20 spin-polarized electrons on Haldane's sphere at 2l = 40 with V₁, V₃ and V₅ repulsion

N = 20 spin-polarized electrons share the 41 orbitals of one Landau level on a sphere, a finite shell with l = 20. That is one flux quantum below the value 2l = 2 N + 1 of the anti-Pfaffian ν = 1/2 state. With n_m the number of pairs of angular momentum 2l − m (m odd), and Haldane's pseudopotentials V_m as coefficients,
H = n₁ + 0.4 n₃ + 0.1 n₅.
Bound the ground-state energy E.

Bounds are rounded outwards (lower ones down, upper ones up), and the certificate's constant down. Gaps come from the printed numbers, and the shares of the excess are rounded to sum to 100%.

The 20 numbers n_m ≥ 0 sum to 190. Spread evenly over the pair states they give 26.90, the mean energy of all 2.7×10¹¹ states. The occupations 00111111000000000111111111000000001111100 of the L_z orbitals give E ≤ 21.26. An unrestricted determinant (0.4 s) gives E ≤ 20.98. Gaps to the best upper bound are given as shares of the 5.92 gained below that mean.

Minimizing ⟨H⟩ over mean n_m, under conditions that every state obeys, bounds E from below. The rank-k density multipole has the square G_k = 20 + 2 Σ R_k(m) n_m ≥ 0, where the 6j symbol in R_k(m) = 41(−1)^m{20 20 40−m; 20 20 k} makes it a polynomial in x = (40 − m)(41 − m)/840 − 1: R₁ = x, R₂ = (840 x² + x − 280)/559.
The G_k with k ≤ 2 leave the bound at the trivial 0.
With G₁, …, G₃ alone, the minimum 8.35 has n₅ ≈ 83.54, n₇ ≈ 13.52, n₂₁ ≈ 31.44 and n₂₃ ≈ 61.50, where R₃ ≈ −0.439, −0.413, 0.413, 0.314 and G₁ = G₂ = G₃ = 0. Dually, with rounded multipliers, every V_m ≥ 0.0845 + 0.2808 R₁ + 0.2870 R₂ + 0.2033 R₃, and Σ R_k n_m ≥ −10, so E ≥ 190·0.0845 − 10·0.7711 ≥ 8.34.
With G₁, …, G₄ alone, the minimum 15.49 has n₃ ≈ 25.80, n₅ ≈ 51.71, n₁₇ ≈ 77.97, n₁₉ ≈ 14.47 and n₃₉ ≈ 20.05, where R₄ ≈ −0.430, −0.300, −0.001, −0.202, 0.976 and G₁ = G₂ = G₃ = G₄ = 0. Dually, again with rounded multipliers, every V_m ≥ 0.1632 + 0.4564 R₁ + 0.5324 R₂ + 0.4017 R₃ + 0.1632 R₄, so E ≥ 190·0.1632 − 10·1.5537 ≥ 15.47.
With G₁, …, G₅ alone, the minimum 17.03 has n₁ ≈ 12.58, n₅ ≈ 44.61, n₇ ≈ 28.65, n₁₇ ≈ 72.65, n₂₉ ≈ 6.81 and n₃₁ ≈ 24.70, where R₅ ≈ −0.240, 0.073, 0.331, −0.332, 0.315, 0.092 and G₁ = G₂ = G₃ = G₄ = G₅ = 0.
With G₁, …, G₈ alone, the minimum 17.14 has n₁ ≈ 12.98, n₅ ≈ 41.69, n₇ ≈ 31.50, n₁₅ ≈ 15.69, n₁₇ ≈ 46.53, n₂₅ ≈ 29.90 and n₃₉ ≈ 11.71, where R₈ ≈ −0.443, −0.014, −0.291, −0.077, −0.278, 0.299, 0.914 and G₁ = G₂ = G₃ = G₄ = G₅ = G₈ = 0.
Each row gives the bound, and the multipole that its minimum violates most, both from unrounded n_m.
conditions | E ≥ | gap | worst multipole | time
G_k, k ≤ 2 | 0.00 | 354% | G₃ = −168 | <1 ms
G_k, k ≤ 3 | 8.35 | 213% | G₄ = −105 | 2 ms
G_k, k ≤ 4 | 15.49 | 93% | G₅ = −86 | 2 ms
G_k, k ≤ 5 | 17.03 | 67% | G₈ = −73 | 3 ms
G_k, k ≤ 6 | 17.03 | 67% | G₈ = −73 | 4 ms
G_k, k ≤ 8 | 17.14 | 65% | G₉ = −61 | 6 ms
G_k, k ≤ 10 | 17.44 | 60% | G₁₃ = −16 | 9 ms
G_k, k ≤ 12 | 17.44 | 60% | G₁₃ = −16 | 10 ms
G_k, k ≤ 16 | 17.45 | 60% | G₁₇ = −22 | 30 ms
G_k, k ≤ 20 | 17.45 | 60% | G₃₄ = −15 | 80 ms
G_k, k ≤ 28 | 17.50 | 59% | G₃₄ = −10 | 60 ms
G_k, k ≤ 40 | 17.52 | 58% | all ≥ 0 | 0.2 s

A rounded certificate for the full linear program subtracts
0.2329 G₁ + 0.2667 G₂ + 0.2055 G₃ + 0.1047 G₄ + 0.0268 G₅ + 0.0001 G₇ + 0.0083 G₈ + 0.0105 G₉ + 0.0028 G₁₀ + 0.0018 G₁₈ + 0.0017 G₁₉ + 0.0057 G₂₀ + 0.0055 G₂₁ + 0.0056 G₂₂ + 0.0013 G₃₃ + 0.0066 G₃₄
from H, leaving the constant −17.73000 and pair energies ≥ 0.18544. So E ≥ 190·0.18544 − 17.73000 ≥ 17.50. The best trial state's excess of 3.48 over that sits, by unrounded values, in G₃ (27%), G₂ (21%), G₄ (20%), G₁ (7%), G₅ (6%) and G₈ (4%), with the other 15% in smaller terms. The unrounded certificate, which isn't printed, proves the stronger 17.52.

For cubic O, O†O + OO† has no three-body part, so it constrains the n_m too. Its positivity for O = a†a†a† (T1: 55 blocks up to 7×7, 0.2 s) gives 18.48 (gap 42%). Adding O = a†a†a (T2: 59 blocks up to 20×20, 0.3 s) gives 19.14 (gap 31%). In all, 19.14 ≤ E ≤ 20.98, with the lower bound from the run with T2, whose own certificate isn't printed.

The mean n_m for m ≤ 19 at each optimum, and the structure factor from all the unrounded n_m (uncertified):
m | x | spread evenly | linear program | + T1, T2 | best trial
1 | 0.86 | 18.30 | 11.95 | 8.61 | 11.81
3 | 0.67 | 17.38 | 4.25 | 21.99 | 18.01
5 | 0.50 | 16.45 | 38.78 | 17.35 | 19.54
7 | 0.34 | 15.52 | 24.33 | 19.92 | 17.71
9 | 0.18 | 14.60 | 5.06 | 13.87 | 14.27
11 | 0.04 | 13.67 | 6.26 | 11.73 | 11.60
13 | −0.10 | 12.74 | 11.00 | 10.53 | 11.10
15 | −0.23 | 11.82 | 0.46 | 11.94 | 11.95
17 | −0.34 | 10.89 | 18.56 | 12.74 | 12.41
19 | −0.45 | 9.96 | 24.10 | 11.95 | 11.93
G_k/20 for k = 1, …, 12, linear program: 0, 0, 0, 0, 0, 4.08, 0, 0, 0, 0, 0.48, 1.77.
+ T1, T2: 0.00, 0.02, 0.05, 0.15, 0.53, 1.37, 0.89, 0.87, 1.01, 1.02, 0.76, 0.55.
Best trial: 0.05, 0.13, 0.23, 0.33, 0.42, 1.46, 0.57, 0.82, 0.64, 0.79, 0.65, 0.64.

Adding ⟨H⟩ ≤ 20.98 and extremizing each quantity proves that every ground state has 6.29 ≤ ⟨n₁⟩ ≤ 15.93, 6.77 ≤ ⟨n₃⟩ ≤ 30.25, 3.25 ≤ ⟨G₆⟩ ≤ 48.78 and G₁ ≤ 8.91. As L(L + 1) = 420 G₁, its angular momentum is L ≤ 60, out of a possible 210.